⁴⁶V in the f7/2–p3/2–p1/2–f5/2 shell model with a contact force, spin 2

⁴⁶V is modelled as three protons and three neutrons outside an inert ⁴⁰Ca core, in the finite basis of the orbits 0f7/2, 1p3/2, 1p1/2 and 0f5/2 at ε = 0, 2.1, 4 and 6.5 MeV. They interact only through the contact force −C b³ δ(r₁ − r₂), for oscillator orbitals of length b, with C = 50 MeV. Bound E, the lowest of the 13,567 levels with spin I = 2.

Bounds are rounded outwards (lower ones down, upper ones up). Gaps come from the printed numbers, and each set of other percentages is rounded to sum to 100%, counting any unlisted rest.

Some diagonal elements of the interaction V, in MeV:
f7/2–f7/2, J = 0…7: −2.43, −1.27, −0.58, −0.60, −0.28, −0.57, −0.14, −0.99
f7/2–p3/2, J = 2…5: −0.47, −0.52, −0.04, −0.91 (T = 0) and −0.70, 0, −0.22, 0 (T = 1)
p3/2–p3/2, J = 0…3: −1.80, −1.08, −0.36, −1.08
Between J = 0 pairs in f7/2, p3/2, p1/2, f5/2, V ≈ [−2.43, −0.97, −0.68, −2.11; −0.97, −1.80, −1.27, −0.84; −0.68, −1.27, −0.90, −0.59; −2.11, −0.84, −0.59, −1.82].

Average over all determinants of protons (f7/2)³, neutrons (f7/2)³. Pair counts times means of the unrounded V, isospin 0 then 1, are 5.0625·(−0.8107) + 9.9375·(−0.3474) for f7/2–f7/2. With Σε = 0, this centroid, taken without regard to spin, is −7.56.

H is the sum over 15 pairs of V + (ε₁ + ε₂)/5, whose lowest eigenvalues, with their (J, T), are at least −4.336 (0, 1), −4.202 (1, 0), −1.463 (3, 0) and −1.315 (2, 1). So E ≥ 15·(−4.336) ≥ −65.04. By Yang's bound one pair state holds at most 6·36/(2·40) = 27/10 pairs, so filling the multiplets gives E ≥ (81/10)·(−4.336) + (69/10)·(−4.202) ≥ −64.12.

Minimizing ⟨H⟩ over two-body density matrices that obey necessary conditions gives a lower bound. Coupled to good angular momentum, the matrix has 195 entries, with ⟨I²⟩ = 6 (which fixes the spin only on average). D, Q and G require ⟨O†O⟩ ≥ 0 for O = aa, a†a† and a†a, and T1 and T2 require ⟨O†O + OO†⟩ ≥ 0 for a†a†a† and a†a†a, in blocks labelled by the rank and isospin of O. Where a row's optimum clearly violates a block not yet imposed, one is named.
conditions | blocks, largest size | E ≥ | gap | violated eigenvalue | time
D | 14, 8 | −47.98 | 566% | G(0, 1): −0.68 | 90 ms
DQ | 28, 8 | −47.98 | 566% | G(0, 1): −0.68 | 0.2 s
DG | 30, 13 | −19.97 | 104% | T2(3/2, 1/2): −0.047 | 0.3 s
DQG | 44, 13 | −19.97 | 104% | T2(3/2, 1/2): −0.047 | 0.3 s
+T1 | 63, 61 | −19.97 | 104% | T2(3/2, 1/2): −0.047 | 3 s
+T2 | 84, 183 | −18.06 | 73% | – | 39 s
From above, diagonalization (109,290 states, 24 s) gives −13.63. So −18.06 ≤ E ≤ −13.63 MeV, with the lower bound from the +T2 row, whose own certificate isn't printed. Gaps to that upper bound are shares of 6.07 MeV, the trial state's gain below the centroid.

In the trial state, the DQG certificate's squares make up its gap of 6.34 MeV (G 85%, D 15%). Of its 16 G blocks, these matter most. Listed, from unrounded values, are the lowest eigenvalue at the DQ optimum, the MeV lost if the block is dropped, its squares' value in the trial state, and the main transitions in its leading square.
block | eigenvalue | loss | value | transitions
(0, 1) | −0.68 | 4.4 | 1.16 | 36% f7/2→f7/2, 33% f5/2→f5/2, 21% p3/2→p3/2
(1, 0) | −0.62 | 1.9 | 0.22 | 46% f5/2→f7/2, 28% f5/2→f5/2, 10% p1/2→p3/2
(3, 0) | −0.43 | 1.8 | 1.03 | 39% f5/2→f5/2, 29% f7/2→f7/2, 17% f5/2→f7/2
(5, 0) | −0.29 | 1.5 | 0.85 | 39% f5/2→f7/2, 29% f7/2→f7/2, 29% f5/2→f5/2
(1, 1) | −0.19 | 1.4 | 0.84 | 47% f5/2→f7/2, 14% f7/2→f7/2, 11% p3/2→p3/2
(2, 0) | −0.43 | 0.71 | 0.35 | 30% p3/2→f7/2, 28% f5/2→p1/2, 16% p1/2→f5/2
(4, 0) | −0.43 | 0.30 | 0.29 | 47% f5/2→p3/2, 24% p1/2→f7/2, 11% p3/2→f5/2
(3, 1) | −0.43 | 0.083 | 0.42 | 22% f5/2→f7/2, 22% p1/2→f7/2, 18% p3/2→f7/2

The orbits' occupations (uncertified), and the number of pairs in the fullest J = 0 isotriplet:
optimum | f7/2 | p3/2 | p1/2 | f5/2 | pairs
DQ | 3.24 | 1.26 | 0.59 | 0.91 | <0.001
DQG | 4.71 | 0.74 | 0.20 | 0.36 | 2.52
+T1 | 4.71 | 0.74 | 0.20 | 0.36 | 2.52
+T2 | 5.10 | 0.47 | 0.12 | 0.31 | 2.36
diagonalization | 5.40 | 0.35 | 0.07 | 0.19 | 1.58

The lowest level of each of these spins, with the same H, has these two lower bounds and upper bound:
I | DQG | +T2 | E ≤
0 | −20.07 | −17.77 | −15.66
1 | −20.05 | −18.13 | −14.03
2 | −19.97 | −18.06 | −13.63
3 | −19.82 | −17.90 | −13.34
4 | −19.61 | −17.65 | −12.79
5 | −19.33 | −17.31 | −13.26
6 | −18.99 | −16.87 | −12.65
These figures can't order I = 1, 2, 3, 4, 5 or 6 against I = 0. A mixture of the I = 0 and 6 trial states has the same ⟨I²⟩ as I = 2 and an energy of at most −15.23, so no further positivity condition could lift that spin's bound above that energy.